Two-sided bounds on the three lowest D° levels of charges −1/2, −1, +2 with masses 6, 1, ∞

Particles 1, 2 and 3 have charges −1/2, −1, +2 and masses 6, 1, ∞, and move in continuous space. With ħ = 1,
H = p₁²/12 + p₂²/2 − 1/r₁ − 2/r₂ + 0.5/r₁₂,
where r₁ and r₂ are measured from particle 3.
The D° sector has L = 2 and odd parity. It has no s orbitals, so its continuum starts at E∞ = −0.75, the 2p energy of the pair (1, 3). Enclose its lowest levels E₁ ≤ E₂ ≤ E₃, relative to the binding energies Bₖ = E∞ − Eₖ.

Bounds and the final ranges are rounded outwards (lower ends down, upper ends up). Gaps, shortfalls and percentages in the text come from the printed numbers, unless stated otherwise.

Dropping the repulsion. Removing the positive term 0.5/r₁₂ lowers every level and leaves the hydrogenic energies −3/n₁² − 2/n₂², of which those with both particles above 2p lie in the continuum. So E₁ ≥ −0.972223 (2p3d), E₂ ≥ −0.875000 (2p4d), E₃ ≥ −0.833334 (3d2p) and E₄ ≥ −0.830000 (2p5d). Particle 1's orbital is named first, and the two are coupled to L = 2. The radial functions begin 2p ∝ r₁ exp(−3r₁), 3d ∝ r₁² exp(−2r₁), 3d ∝ r₂² exp(−(2/3)r₂), 4d ∝ r₂²(1 − (1/6)r₂) exp(−0.5r₂), 2p ∝ r₂ exp(−r₂) and 5d ∝ r₂²(1 − (4/15)r₂ + 0.0152r₂²) exp(−0.4r₂).

Bazley's projection. Part of the repulsion can be put back: summed over the lowest j of these states, Cauchy–Schwarz gives 1/r₁₂ ≥ Σ |m⟩(D⁻¹)ₘₙ⟨n| with Dₘₙ = ⟨m|r₁₂|n⟩. For 2p3d, 2p4d, 3d2p and 2p5d,
D ≈ [5.32, −1.67, −0.0968, −0.654; −1.67, 10.5, −0.0459, −3.08; −0.0968, −0.0459, 3.09, −0.0290; −0.654, −3.08, −0.0290, 17.3],
0.5D⁻¹ ≈ [0.101, 0.0181, 0.00349, 0.00703; 0.0181, 0.0535, 0.00146, 0.0102; 0.00349, 0.00146, 0.162, 6.63e-4; 0.00703, 0.0102, 6.63e-4, 0.0310],
whose diagonal keeps 93%, 87%, 85% and 78% of their mean repulsions 0.109, 0.0618, 0.191 and 0.0397. Adding such a matrix, unrounded, to the j energies and diagonalizing gives the bounds below, for some of the j tried. States left out keep their energies, and are named in brackets where they set a bound.
j | up to | E₁ ≥ | E₂ ≥ | E₃ ≥ | E₄ ≥
1 | 2p3d | −0.878297 | −0.875000 (2p4d) | −0.833334 (3d2p) | −0.830000 (2p5d)
2 | 2p4d | −0.878016 | −0.833334 (3d2p) | −0.830000 (2p5d) | −0.820421
3 | 3d2p | −0.878005 | −0.830000 (2p5d) | −0.820423 | −0.805556 (2p6d)
4 | 2p5d | −0.877732 | −0.821969 | −0.805556 (2p6d) | −0.792810
5 | 2p6d | −0.877599 | −0.821876 | −0.795923 | −0.790817 (2p7d)
6 | 2p7d | −0.877523 | −0.821811 | −0.795911 | −0.781806
14 | 2p15d | −0.877370 | −0.821673 | −0.795827 | −0.781778

Temple and Lehmann. Take the bound on E₄, rounded down, as ρ = −0.7818. No level lies between E₃ and ρ, so (H − E₃)(H + 0.7818) ≥ 0. Any ψ with ⟨H⟩ < −0.7818 and variance σ² then gives E₃ ≥ ⟨H⟩ − σ²/(−0.7818 − ⟨H⟩). Temple's bound uses the third Rayleigh–Ritz function, and Lehmann's the function that maximizes the right-hand side, among
ψ = [Aw₂P(Ω) + Aw₁P(Ω − 2)] exp(−3r₁ − 0.39r₂) + [Aw₂P(Ω − 1) + Aw₁P(Ω − 2)] exp(−3.5r₁ − 3.5r₂),
where wⱼ = xⱼ + iyⱼ, A = w₁z₂ − z₁w₂, and each P(n) is any polynomial of degree n in r₁, r₂, r₁₂ (absent for n < 0). For φ = Aw₂ exp(−3r₁ − 0.39r₂), with θᵢ the angle at particle i,
Hφ/φ ≈ −0.82605 − 0.83/r₂ + 0.5/r₁₂,
[H, r₁₂]φ/φ ≈ −10/(3r₁₂) + 0.5 cos θ₁ + 0.39 cos θ₂ + w₁/(w₂r₁₂),
so a factor 1 + (3/14)r₁₂ cancels φ's pole at r₁₂ = 0. The table gives the Ritz upper bound, that function's variance, the two lower bounds, and the gap from Lehmann to Ritz.
Ω | terms | Ritz | σ² | Temple | Lehmann | gap/B₃ | seconds
1 | 5 | −0.328 | 0.0604 | – | – | – | 0.02
2 | 16 | −0.78237 | 0.00240 | −5.0 | −0.822 | 0.88 | 0.05
3 | 38 | −0.79364 | 5.48e-4 | −0.840 | −0.7993 | 0.13 | 0.1
4 | 75 | −0.79501 | 1.21e-4 | −0.8042 | −0.79555 | 0.012 | 0.3
5 | 131 | −0.795175 | 1.70e-5 | −0.7965 | −0.795259 | 0.0019 | 0.8
6 | 210 | −0.795188 | 2.12e-6 | −0.79535 | −0.795203 | 3.3e-4 | 2
Up to Ω = 1 the Ritz value exceeds −0.7818, so no lower bound is given. Interval arithmetic certifies −0.795203 ≤ E₃ ≤ −0.795188, and the upper bound gives the scale B₃ ≈ 0.04519.

A certificate of 10 terms:
ψ = (1 − 0.095r₂ + 0.0609r₁₂ − 0.0158r₂² − 0.0018r₁r₂ − 0.0115r₂r₁₂ + 0.0018r₁r₁₂ + 0.00119r₂³ + 0.000476r₂²r₁₂) Aw₂ exp(−3r₁ − 0.39r₂) + (1.62r₂r₁₂) Aw₂ exp(−3.5r₁ − 3.5r₂)
has ⟨H⟩ ≈ −0.79310 and σ² ≈ 7.34e-5. Subtracting 7.34e-5/0.0113 gives E₃ ≥ −0.7996, which is 0.098 B₃ short of the upper bound. Refitting without each term in turn, with unrounded coefficients, multiplies the shortfall by 3.7, 1.3, 1.5, 1.5, 1.0, 1.4, 1.0, 2.5, 1.3, 1.2. With so few terms the bound is still weaker than Bazley's −0.795827.

Where the slack in E₃ is. By quadrature, each range of the larger distance holds these shares of the Ritz function's probability and variance:
max(r₁, r₂) | probability at Ω = 4 | σ² at Ω = 2 | σ² at Ω = 4
below 0.3 | < 0.1% | 1.4% | 4.6%
0.3 to 3 | 1.1% | 76.0% | 82.8%
3 to 20 | 26.8% | 17.4% | 10.4%
20 to 60 | 72.1% | 5.2% | 2.2%
above 60 | < 0.1% | < 0.1% | < 0.1%

Level 2. The lower bound on E₃, rounded down, now serves as ρ = −0.7953, with
ψ = [Aw₂P(Ω) + Aw₁P(Ω − 2)] exp(−3r₁ − 0.49r₂) + [Aw₂P(Ω − 1) + Aw₁P(Ω − 2)] exp(−3.5r₁ − 3.5r₂). Its first term has Hφ/φ ≈ −0.87005 − 0.53/r₂ + 0.5/r₁₂.
Ω | terms | Ritz | σ² | Temple | Lehmann | gap/B₂ | seconds
1 | 5 | −0.807 | 0.00200 | −0.98 | −0.877 | 0.99 | 0.02
2 | 16 | −0.8192 | 4.92e-4 | −0.840 | −0.8234 | 0.059 | 0.05
3 | 38 | −0.82055 | 9.95e-5 | −0.8245 | −0.82094 | 0.0055 | 0.09
4 | 75 | −0.820669 | 1.31e-5 | −0.82119 | −0.820733 | 9.1e-4 | 0.3
5 | 131 | −0.8206779 | 1.58e-6 | −0.820741 | −0.8206876 | 1.4e-4 | 0.7
6 | 210 | −0.8206784 | 1.595e-7 | −0.8206847 | −0.8206797 | 1.8e-5 | 2
At Ω = 2, by the unrounded values, Lehmann gives up about 5.9e-4 in ⟨H⟩ to cut σ² from 4.92e-4 to 1.08e-4. So −0.8206797 ≤ E₂ ≤ −0.8206784, and the upper bound gives the scale B₂ ≈ 0.07068.

A certificate of 9 terms:
ψ = (1 − 0.138r₂ + 0.0897r₁₂ + 0.0192r₂² − 0.00588r₁r₂ − 0.0176r₂r₁₂ + 0.0058r₁r₁₂ − 0.00182r₂³ + 0.000363r₂r₁₂²) Aw₂ exp(−3r₁ − 0.49r₂)
has ⟨H⟩ ≈ −0.820376 and σ² ≈ 1.98e-5. Subtracting 1.98e-5/0.025076 gives E₂ ≥ −0.82117, which is 0.0070 B₂ short of the upper bound. Refitted without each term in turn, the shortfall grows by factors of 31, 3.4, 2.8, 1.9, 1.1, 2.1, 1.1, 6.0, 1.4.

Lehmann's bound on E₂ at Ω = 4, with other proved values of ρ, each rounded down, and its shortfall from the upper bound −0.8206784:
level that ρ bounds, and how | ρ | E₂ ≥ | shortfall/B₂
E₃, Bazley, j = 3 | −0.820423 | −0.8286 | 0.11
E₃, Bazley, j = 14 | −0.7959 | −0.820735 | 8.0e-4
E₃, as above | −0.7953 | −0.820733 | 7.7e-4

Level 1. The lower bound on E₂, rounded down, now serves as ρ = −0.8207, with
ψ = [Aw₂P(Ω) + Aw₁P(Ω − 2)] exp(−3r₁ − 0.65r₂) + [Aw₂P(Ω − 1) + Aw₁P(Ω − 2)] exp(−3.5r₁ − 3.5r₂). Its first term has Hφ/φ ≈ −0.96125 − 0.05/r₂ + 0.5/r₁₂.
Ω | terms | Ritz | σ² | Temple | Lehmann | gap/B₁ | seconds
0 | 1 | −0.865 | 0.00190 | −0.908 | −0.908 | 0.34 | 0.01
1 | 5 | −0.87498 | 3.38e-4 | −0.8813 | −0.8772 | 0.018 | 0.02
2 | 16 | −0.875794 | 5.39e-5 | −0.87678 | −0.87601 | 0.0017 | 0.07
3 | 38 | −0.875847 | 7.03e-6 | −0.87598 | −0.875883 | 2.9e-4 | 0.1
4 | 75 | −0.8758508 | 7.43e-7 | −0.875865 | −0.8758549 | 3.3e-5 | 0.4
5 | 131 | −0.87585101 | 6.09e-8 | −0.8758522 | −0.87585138 | 2.9e-6 | 0.9
6 | 210 | −0.875851022 | 6.36e-9 | −0.87585114 | −0.875851067 | 3.6e-7 | 3
At Ω = 2, by the unrounded values, Lehmann gives up about 1.0e-4 in ⟨H⟩ to cut σ² from 5.39e-5 to 1.70e-5. So −0.875851067 ≤ E₁ ≤ −0.875851022, and the upper bound gives the scale B₁ ≈ 0.1259.

A certificate of 8 terms:
ψ = (1 + 0.13r₁₂ + 0.026r₂² − 0.029r₁r₂ + 0.029r₁r₁₂ − 0.014r₁₂² + 0.00055r₁₂³) Aw₂ exp(−3r₁ − 0.65r₂) + (−0.043) Aw₁ exp(−3r₁ − 0.65r₂)
has ⟨H⟩ ≈ −0.875794 and σ² ≈ 9.79e-6. Subtracting 9.79e-6/0.055094 gives E₁ ≥ −0.87598, which is 0.0010 B₁ short of the upper bound. Refitted without each term in turn, the shortfall grows by factors of 80, 6.8, 33, 2.0, 2.1, 2.5, 1.5, 1.4.

Uncertified moments of three trial functions for E₁, where a cusp is the mean logarithmic slope of ψ/A at contact:
function | Ritz, Ω = 2 | Lehmann, Ω = 2 | Ritz, Ω = 6
⟨r₁⟩ | 0.8347 | 0.8347 | 0.8348
⟨r₂⟩ | 6.887 | 6.714 | 6.937
⟨r₁₂⟩ | 6.953 | 6.782 | 7.004
⟨1/r₁₂⟩ | 0.1670 | 0.1707 | 0.1664
cusp in r₁ (Kato's value: −3) | −2.999 | −3.000 | −3.000

Bazley's slack. At j = 14, with an eigenvector of about 0.948 2p3d − 0.311 2p4d − 0.057 2p5d − 0.027 2p6d + …, the bound E₁ ≥ −0.877370 falls short of the best upper bound by 0.012 B₁. By the unrounded bounds, adding the single state 3p3d recovers 0.54% of the shortfall, 3d3p 1.6%, 3p4d 0.020%, 3d4p 0.0036%, 3d4f 5.4% and 4p3d 0.054%. These gains needn't add, and these states together recover 7.6%.

What follows. Far out, particle 2 feels −1.5/r, so B = 1.125/ν² defines an effective quantum number ν. The last 3 columns show how far each lower bound falls short of the best upper one, divided by that level's scale.
k | Bₖ | ν | no repulsion | Bazley | Lehmann
1 | 0.125851022 to 0.125851067 | 2.989 to 2.990 | 0.77 | 0.012 | 3.6e-7
2 | 0.0706784 to 0.0706797 | 3.989 to 3.990 | 0.77 | 0.014 | 1.8e-5
3 | 0.045188 to 0.045203 | 4.988 to 4.990 | 0.84 | 0.014 | 3.3e-4